Density-matrix bounds for singlet ZrH₂ as its Zr–H bonds stretch, (6e, 8o)

The model geometry, chosen for the singlet, is C2v, with these bond lengths in Å: each Zr–H 1.84. Angle: H1–Zr–H2 117°. From there Zr–H1 and Zr–H2 are set to r = 1.6, 1.84, 2.2, 2.7 and 3.1 Å, the pieces moving rigidly. At each point H is the Coulomb Hamiltonian of 6 electrons in the 8 natural orbitals of a ¹A₁ CASSCF/def2-TZVP (core potential on Zr) solution, with 4 inner orbitals (2 a₁, 1 b₁, 1 b₂) kept full. This finite model is defined by its integrals in double precision, and its lower bounds say nothing about the continuum.

Orbitals at 1.84 Å (C2v labels; main atomic weights; outer means beyond the valence shells):
1 (a₁): σ(Zr–H); H 1s 70%, Zr 4d 15%
2 (b₂): σ(Zr–H); H 1s 68%, Zr 4d 29%
3 (a₁): on Zr; Zr 5s 49%, Zr 4d 45%
4 (a₁): on Zr; Zr 4d 63%, H 1s 7%, non-valence 23%
5 (b₁): partly outer Zr d
6 (b₂): σ*(Zr–H); Zr 4d 47%, H 1s 29%, non-valence 24%
7 (a₁): σ*(Zr–H); Zr 5s 29%, H 1s 22%, non-valence 31%
8 (a₂): outer H p

E(r) is H's lowest singlet eigenvalue, in millihartree (mEh) from −47.557 hartree. The correlation energy will mean its depth below the restricted Hartree–Fock solution of H that is reached from Φ, the closed-shell determinant of these orbitals with most weight in that state. How do the lower bounds hold up along this path, and do MP2 or coupled cluster fall below them?

Energy bounds are rounded outwards (lower ones down, upper ones up), and MP2, CCSD and CCSD(T) energies towards E. The bounds' gaps, and the percentages that follow, come from the printed numbers.

⟨H⟩ is linear in the one- and two-electron density matrices (the moments), so its minimum under conditions that every state obeys is a lower bound, here certified in interval arithmetic. The minimizing moments are called the optimum. With annihilators a, occupations n = a†a and their total N, ⟨B†B⟩ ≥ 0 for any linear combination B of monomials aa (D), a†a† (Q) or a†a (G). For aaa (T1) or a†aa (T2), the three-electron terms cancel in ⟨B†B + BB†⟩ ≥ 0. The moments are spin-invariant, and obey the sum rules ⟨X(N − 6)⟩ = ⟨XS_z⟩ = 0 for X = 1 or a†a.

Full CI gives the trial state Ψ (¹A₁), which is numerically exact, so the gaps below are the lower bounds' own slack.
r | natural occupations | weight of Φ | correlation energy | E ≤
1.6 Å | 1.98 1.97 1.73 0.14 0.13 0.03 0.02 0.00 | 0.84 | 66.9 | −36.738
1.84 Å | 1.97 1.97 1.63 0.20 0.18 0.03 0.03 0.00 | 0.79 | 72.1 | −73.217
2.2 Å | 1.96 1.95 1.45 0.28 0.27 0.05 0.04 0.00 | 0.69 | 81.7 | −49.335
2.7 Å | 1.91 1.89 1.25 0.40 0.35 0.11 0.08 0.00 | 0.57 | 101 | 22.413
3.1 Å | 1.85 1.80 1.19 0.42 0.39 0.21 0.13 0.00 | 0.49 | 124 | 73.565

Lower bounds, with each gap as a share of the correlation energy:
r | DQ | DQG | DQG+T1 | DQG+T1+T2
1.6 Å | −89.5 (79%) | −40.75 (6.0%) | −38.98 (3.4%) | −36.801 (0.094%)
1.84 Å | −119.0 (63%) | −76.63 (4.7%) | −75.107 (2.6%) | −73.280 (0.087%)
2.2 Å | −94.9 (56%) | −52.44 (3.8%) | −51.023 (2.1%) | −49.422 (0.11%)
2.7 Å | −144.2 (165%) | 18.63 (3.7%) | 20.476 (1.9%) | 22.276 (0.14%)
3.1 Å | −261 (270%) | 66.83 (5.4%) | 70.70 (2.3%) | 73.307 (0.21%)
mean seconds | 0.07 | 0.1 | 0.3 | 1.8

Next is the DQG optimum, uncertified. An eigenvalue is the least value of a condition's mean square over B with coefficients of norm 1 (– if above −10⁻⁵).
r | DQG gap | largest difference from Ψ's occupations | T1 eigenvalue | T2 eigenvalue | gap closed by T1
1.6 Å | 4.012 | 0.0065 | −0.0053 | −0.0087 | 44%
1.84 Å | 3.413 | 0.0090 | −0.0063 | −0.0099 | 45%
2.2 Å | 3.105 | 0.012 | −0.0093 | −0.015 | 46%
2.7 Å | 3.783 | 0.016 | −0.017 | −0.027 | 49%
3.1 Å | 6.735 | 0.077 | −0.033 | −0.062 | 57%

At 1.84 Å, Ψ has the leading weights |22200000⟩ 0.788, |22020000⟩ 0.094, |22002000⟩ 0.085 (digits are occupations of that point's natural orbitals, in order). The DQG optimum violates T1, for example on orbitals 2 [σ(Zr–H)], 3 [on Zr] and 6, 7 [σ*(Zr–H)]. Take B₁ = a₃↓a₃↑a₂↑, B₂ = a₇↓a₇↑a₂↑ and B₃ = a₆↓a₆↑a₂↑ (braces are anticommutators).
rounded mean of | Ψ | DQG
{B₁†, B₁} = n₂↑n₃↑n₃↓ + (1−n₂↑)(1−n₃↑)(1−n₃↓) = 1 − n₂↑ − n₃↑ − n₃↓ + n₂↑n₃↑ + n₂↑n₃↓ + n₃↑n₃↓ | 0.8019 | 0.8038
{B₂†, B₂} = n₂↑n₇↑n₇↓ + (1−n₂↑)(1−n₇↑)(1−n₇↓) | 0.0096 | 0.0083
{B₃†, B₃} = n₂↑n₆↑n₆↓ + (1−n₂↑)(1−n₆↑)(1−n₆↓) | 0.0066 | 0.0020
{B₁†, B₂} = [n₂↑ + (1−n₂↑)]a†₃↑a†₃↓a₇↓a₇↑ = a†₃↑a†₃↓a₇↓a₇↑ | −0.0090 | −0.0490
{B₁†, B₃} = [n₂↑ + (1−n₂↑)]a†₃↑a†₃↓a₆↓a₆↑ = a†₃↑a†₃↓a₆↓a₆↑ | 0.0004 | 0.0279
{B₂†, B₃} = [n₂↑ + (1−n₂↑)]a†₇↑a†₇↓a₆↓a₆↑ = a†₇↑a†₇↓a₆↓a₆↑ | 0.0066 | 0.0049
For B = B₁ + 6B₂ − 8B₃, the last column gives ⟨B†B + BB†⟩ = 0.8038 + 36×0.0083 + 64×0.0020 − 12×0.0490 − 16×0.0279 − 96×0.0049 = −0.2742, against 0.8219 in Ψ. Alone, this 3×3 block gives E ≥ −76.52, closing 3.2% of the gap.

That optimum also violates T2, for example on orbitals 5 [partly outer Zr d] and 6, 7 [σ*(Zr–H)]. Take B₁ = a†₅↓a₇↑a₆↑, B₂ = a†₆↓a₇↑a₅↑ and B₃ = a†₇↓a₆↑a₅↑.
rounded mean of | Ψ | DQG
{B₁†, B₁} = (1−n₅↓)n₆↑n₇↑ + n₅↓(1−n₆↑)(1−n₇↑) = n₅↓ − n₅↓n₆↑ − n₅↓n₇↑ + n₆↑n₇↑ | 0.0859 | 0.0876
{B₂†, B₂} = n₅↑(1−n₆↓)n₇↑ + (1−n₅↑)n₆↓(1−n₇↑) | 0.0084 | 0.0084
{B₃†, B₃} = n₅↑n₆↑(1−n₇↓) + (1−n₅↑)(1−n₆↑)n₇↓ | 0.0075 | 0.0029
{B₁†, B₂} = −[n₇↑ + (1−n₇↑)]a†₆↑a†₆↓a₅↓a₅↑ = −a†₆↑a†₆↓a₅↓a₅↑ | 0.0002 | 0.0090
{B₁†, B₃} = [n₆↑ + (1−n₆↑)]a†₇↑a†₇↓a₅↓a₅↑ = a†₇↑a†₇↓a₅↓a₅↑ | 0.0028 | 0.0167
{B₂†, B₃} = −[n₅↑ + (1−n₅↑)]a†₇↑a†₇↓a₆↓a₆↑ = −a†₇↑a†₇↓a₆↓a₆↑ | −0.0066 | −0.0049
For B = B₁ − 2B₂ − 3B₃, the last column gives ⟨B†B + BB†⟩ = 0.0876 + 4×0.0084 + 9×0.0029 − 4×0.0090 − 6×0.0167 − 12×0.0049 = −0.0477, against 0.0902 in Ψ. Alone, this 3×3 block gives E ≥ −76.56, closing 2.1% of the gap.

At 3.1 Å, where the DQG gap is largest in mEh, Ψ has the leading weights |22200000⟩ 0.492, |22020000⟩ 0.177, |22002000⟩ 0.154. The DQG optimum violates T1, for example on orbitals 1, 2 [σ(Zr–H)] and 6 [σ*(Zr–H)]. Take B₁ = a₆↑a₁↓a₁↑ and B₂ = a₆↑a₂↓a₂↑.
rounded mean of | Ψ | DQG
{B₁†, B₁} = n₁↑n₁↓n₆↑ + (1−n₁↑)(1−n₁↓)(1−n₆↑) = 1 − n₁↑ − n₁↓ − n₆↑ + n₁↑n₁↓ + n₁↑n₆↑ + n₁↓n₆↑ | 0.053 | 0.048
{B₂†, B₂} = n₂↑n₂↓n₆↑ + (1−n₂↑)(1−n₂↓)(1−n₆↑) | 0.043 | 0.021
{B₁†, B₂} = [n₆↑ + (1−n₆↑)]a†₁↑a†₁↓a₂↓a₂↑ = a†₁↑a†₁↓a₂↓a₂↑ | 0.040 | 0.039
In the last column the cross term's size exceeds the Cauchy–Schwarz limit √(0.048×0.021) = 0.032. For B = B₁ − B₂, ⟨B†B + BB†⟩ = 0.048 + 0.021 − 2×0.039 = −0.009, against 0.016 in Ψ. Alone, this 2×2 block gives E ≥ 66.86, closing 0.4% of the gap.

That optimum also violates T2, for example on orbitals 2 [σ(Zr–H)], 4 [Zr 4d] and 6 [σ*(Zr–H)]. Take B₁ = a†₆↑a₄↑a₂↑ and B₂ = a†₄↓a₆↓a₂↑.
rounded mean of | Ψ | DQG
{B₁†, B₁} = n₂↑n₄↑(1−n₆↑) + (1−n₂↑)(1−n₄↑)n₆↑ = n₆↑ + n₂↑n₄↑ − n₂↑n₆↑ − n₄↑n₆↑ | 0.231 | 0.232
{B₂†, B₂} = n₂↑(1−n₄↓)n₆↓ + (1−n₂↑)n₄↓(1−n₆↓) | 0.043 | −0.001
{B₁†, B₂} = [n₂↑ + (1−n₂↑)]a†₄↑a†₄↓a₆↓a₆↑ = a†₄↑a†₄↓a₆↓a₆↑ | 0.010 | 0.065
The last column's −0.001 for B₂ is already impossible, and the cross term makes it worse. For B = B₁ − 3B₂, ⟨B†B + BB†⟩ = 0.232 − 9×0.001 − 6×0.065 = −0.167, against 0.558 in Ψ. Alone, this 2×2 block gains next to nothing.

MP2, CCSD (iterated from the CISD amplitudes) and CCSD(T) are floating-point values for the same H, on the restricted Hartree–Fock solution that Φ relaxes to. A value below a lower bound is marked with the first rung that shows it. A ? means that the printed bounds do not decide. Unmarked values lie above E.
r | HOMO–LUMO gap (hartree) | MP2 | CCSD | CCSD(T)
1.6 Å | 0.29 | −5.2 | −36.640 | −36.748 ?
1.84 Å | 0.29 | −34.9 | −73.145 | −73.277 ?
2.2 Å | 0.30 | −1.0 | −49.231 | −49.498 < DQG+T1+T2
2.7 Å | 0.31 | 85.6 | 22.468 | 21.99 < DQG+T1+T2
3.1 Å | 0.29 | 150.5 | 73.695 | 72.92 < DQG+T1+T2
CCSD(T) is below this H's exact energy at 2.2 Å, 2.7 Å and 3.1 Å, at 3.1 Å by at least 73.307 − 72.92 = 0.387 mEh (0.31% of the correlation energy).

One point's lower bound and another's upper bound enclose E(3.1 Å) − E(1.84 Å), which the trial energies put at 146.782.
conditions | at least | at most | width over that
DQG | 66.83 − (−73.217) = 140.047 | 73.565 − (−76.63) = 150.195 | 6.9%
DQG+T1 | 70.70 − (−73.217) = 143.917 | 73.565 − (−75.107) = 148.672 | 3.2%
DQG+T1+T2 | 73.307 − (−73.217) = 146.524 | 73.565 − (−73.280) = 146.845 | 0.22%
DQG proves that 1.84 Å is the lowest of these points in this orbital space, whereas DQ cannot rule out 1.6 Å, 2.2 Å, 2.7 Å or 3.1 Å.